How small can U¹⁰⁺ be?

The uranium ion U¹⁰⁺ has 82 electrons and a fixed nucleus, with H = Σᵢ(−½∇ᵢ² − 92/rᵢ) + W (continuum, nonrelativistic, atomic units), where W sums 1/rᵢⱼ over 3321 pairs. What do bounds on energies prove about ⟨Σrᵢ⟩, ⟨Σrᵢ²⟩ and ⟨Σ1/rᵢ²⟩ in an exact ground state, of energy E?

Bounds are rounded outwards (lower ones down, upper ones up), as are the two percentages that pin ⟨Σ1/rᵢ²⟩. The gap and percentages come from the printed numbers.

The Hartree–Fock determinant [Xe] 4f¹⁴ 5d¹⁰ 5f² 6s² ³H gives E ≤ −25641. So for an observable A and any number t, a lower bound L on H + tA gives, in the ground state, t⟨A⟩ ≥ L − E ≥ L + 25641. Smearing the 82 electrons to Gaussians of width s lowers their repulsion, and their difference from a screening charge (charges q shaped like exp(−r²/a²)) has a positive Coulomb energy. Dropping that square gives Onsager's inequality W ≥ Σᵢu(rᵢ) − D, with u(r) = maxₛ[Σq erf(r/√(a² + s²))/r − 1/(√(2π)s)] and D = ΣΣqq′/√(π(a² + a′²)). That leaves independent electrons, whose lowest levels we add up. At t = 0, (q, a) = (3.5, 0.022), (14.5, 0.081), (35.2, 0.25), (28.2, 0.69) gives D ≤ 9474.07 (the unrounded sum of self-energies near 222, 1036, 1977, 460 and cross terms near 682, 554, 161, 2192, 664, 1526). At a few radii, with one term for each Gaussian and the smeared electron's self-energy last, adding the terms as rounded:

r | best s | u(r) | screened charge 92 − ru
0.01 | 0.012 | 150 + 199 + 159 + 46 − 33 = 521 | 86.8
0.03 | 0.017 | 102 + 189 + 158 + 46 − 23 = 472 | 77.8
0.1 | 0.035 | 35.0 + 129.2 + 149.5 + 45.7 − 11.4 = 348.0 | 57.2
0.3 | 0.083 | 11.7 + 48.3 + 104.7 + 43.1 − 4.8 = 203.0 | 31.1
1 | 0.31 | 3.50 + 14.50 + 35.19 + 26.46 − 1.29 = 78.36 | 13.6
3 | 1.2 | 1.17 + 4.83 + 11.73 + 9.38 − 0.33 = 26.78 | 11.7

Lower bounds on the filled levels of −½∇² − 92/r + u are 1s² −3727.51, 2s² −656.24, 2p⁶ −636.96, 3s² −171.46, 3p⁶ −161.61, 3d¹⁰ −142.71, 4s² −48.15, 4p⁶ −43.51, 4d¹⁰ −34.72, 4f¹⁴ −22.53, 5s² −15.03, 5p⁶ −13.17, 5d¹⁰ −9.87, 6s² −6.38, 5f² −5.95, so E ≥ −16581.36 − 9474.07 ≥ −26056. That gap, 415 or 1.6% of the upper bound's size, gets divided by t, so t can't be small, while a large t distorts the atom.

The virial theorem puts the kinetic energy at T ≤ 26056. Hardy's inequality gives ⟨Σ1/rᵢ²⟩ ≤ 8T ≤ 208448. Filling oscillator shells, 2 × 1.5 + 6 × 2.5 + 12 × 3.5 + 20 × 4.5 + 30 × 5.5 + 12 × 6.5 = 393, gives ⟨Σrᵢ²⟩ ≥ 393²/2T ≥ 2.9. Filling hydrogenic ones gives ⟨Σ1/rᵢ⟩ ≤ 2√((2/2 + 8/8 + 18/18 + 32/32 + 22/50)T) ≤ 681, so ⟨Σrᵢ⟩ ≥ 82²/681 ≥ 9.8. Adding tA to the one-electron potential, and refitting the screening, gives, around the best t:

A | t | L | ⟨A⟩
Σ1/rᵢ² | −0.015 | −26780 | ≤ 75934
Σ1/rᵢ² | −0.03 | −27615 | ≤ 65800
Σ1/rᵢ² | −0.07 | −30765 | ≤ 73200
Σ1/rᵢ² | 0.03 | −24848 | ≥ 26433
Σ1/rᵢ² | 0.07 | −23575 | ≥ 29514
Σ1/rᵢ² | 0.15 | −21696 | ≥ 26300
Σrᵢ | 70 | −24082 | ≥ 22.2
Σrᵢ | 150 | −22128 | ≥ 23.4
Σrᵢ | 300 | −18864 | ≥ 22.5
Σrᵢ² | 70 | −25051 | ≥ 8.4
Σrᵢ² | 150 | −24210 | ≥ 9.5
Σrᵢ² | 300 | −22962 | ≥ 8.9

With the term 150r², (q, a) = (2.4, 0.018), (9.8, 0.06), (21.4, 0.16), (48.2, 0.36) gives D ≤ 11428.08 and, per electron, the lower bounds 1s² −3684.28, 2s² −616.47, 2p⁶ −596.64, 3s² −134.38, 3p⁶ −124.44, 3d¹⁰ −105.33, 4s² −6.87, 4p⁶ −2.30, 4d¹⁰ 6.18, 4f¹⁴ 17.15, 5s² 49.12, 5p⁶ 51.38, 5d¹⁰ 55.19, 5g⁴ 58.84, so H + tA ≥ −12781.90 − 11428.08 ≥ −24210. Hence ⟨Σrᵢ²⟩ ≥ (−24210 + 25641)/150 ≥ 9.5. Compared with t = 0, this filling has 4 more in 5g, with 2 fewer in 5f and 2 fewer in 6s.

With the term 150r, (q, a) = (2.5, 0.019), (10, 0.061), (27.1, 0.17), (42.2, 0.38) gives D ≤ 11609.78 and, per electron, the lower bounds 1s² −3676.43, 2s² −601.01, 2p⁶ −582.36, 3s² −110.29, 3p⁶ −101.03, 3d¹⁰ −83.46, 4s² 25.17, 4p⁶ 29.51, 4d¹⁰ 37.48, 4f¹⁴ 47.65, 5s² 82.46, 5p⁶ 84.60, 5d¹⁰ 88.27, 5f⁴ 92.05, so H + tA ≥ −10517.68 − 11609.78 ≥ −22128. Hence ⟨Σrᵢ⟩ ≥ (−22128 + 25641)/150 ≥ 23.4.

The term −0.03/r² lowers the effective l of s states to √(¼ − 0.06) − ½ = −0.064. Then (q, a) = (3.3, 0.02), (14, 0.077), (34.6, 0.24), (29.5, 0.67) gives D ≤ 9572.91 and, per electron, the lower bounds 1s² −4313.73, 2s² −717.42, 2p⁶ −652.79, 3s² −185.03, 3p⁶ −164.72, 3d¹⁰ −143.79, 4s² −51.73, 4p⁶ −44.24, 4d¹⁰ −34.88, 4f¹⁴ −22.44, 5s² −15.90, 5p⁶ −13.27, 5d¹⁰ −9.83, 6s² −6.61, 5f² −5.88, so H + tA ≥ −18041.88 − 9572.91 ≥ −27615. Hence ⟨Σ1/rᵢ²⟩ ≤ (−27615 + 25641)/(−0.03) ≤ 65800.

For comparison, per electron in the determinant's (not canonical) orbitals:

subshell | ⟨1/r²⟩ | ⟨r⟩ | ⟨r²⟩
1s | 16758 | 0.0164 | 0.000361
2s | 1901 | 0.0687 | 0.00553
2p | 635 | 0.0580 | 0.00406
3s | 446 | 0.171 | 0.0333
3p | 149 | 0.162 | 0.0304
3d | 87.6 | 0.141 | 0.0230
4s | 121 | 0.365 | 0.150
4p | 40.4 | 0.364 | 0.150
4d | 22.7 | 0.360 | 0.149
4f | 13.9 | 0.348 | 0.141
5s | 31.2 | 0.751 | 0.628
5p | 10.1 | 0.785 | 0.689
5d | 5.11 | 0.863 | 0.840
5f | 2.25 | 1.09 | 1.37
6s | 7.79 | 1.52 | 2.55
sum over all 82 | 44890 | 34.7 | 26.8

So ⟨Σ1/rᵢ²⟩, of which 1s supplies 75%, is pinned between 65% and 147% of the determinant's value. The bound on ⟨Σrᵢ⟩ reaches 67% (from T alone, 28%), and that on ⟨Σrᵢ²⟩, of which 5d supplies 31%, reaches 35% (from T alone, 11%). Neither gets an upper bound, since for t < 0 the energy is unbounded below.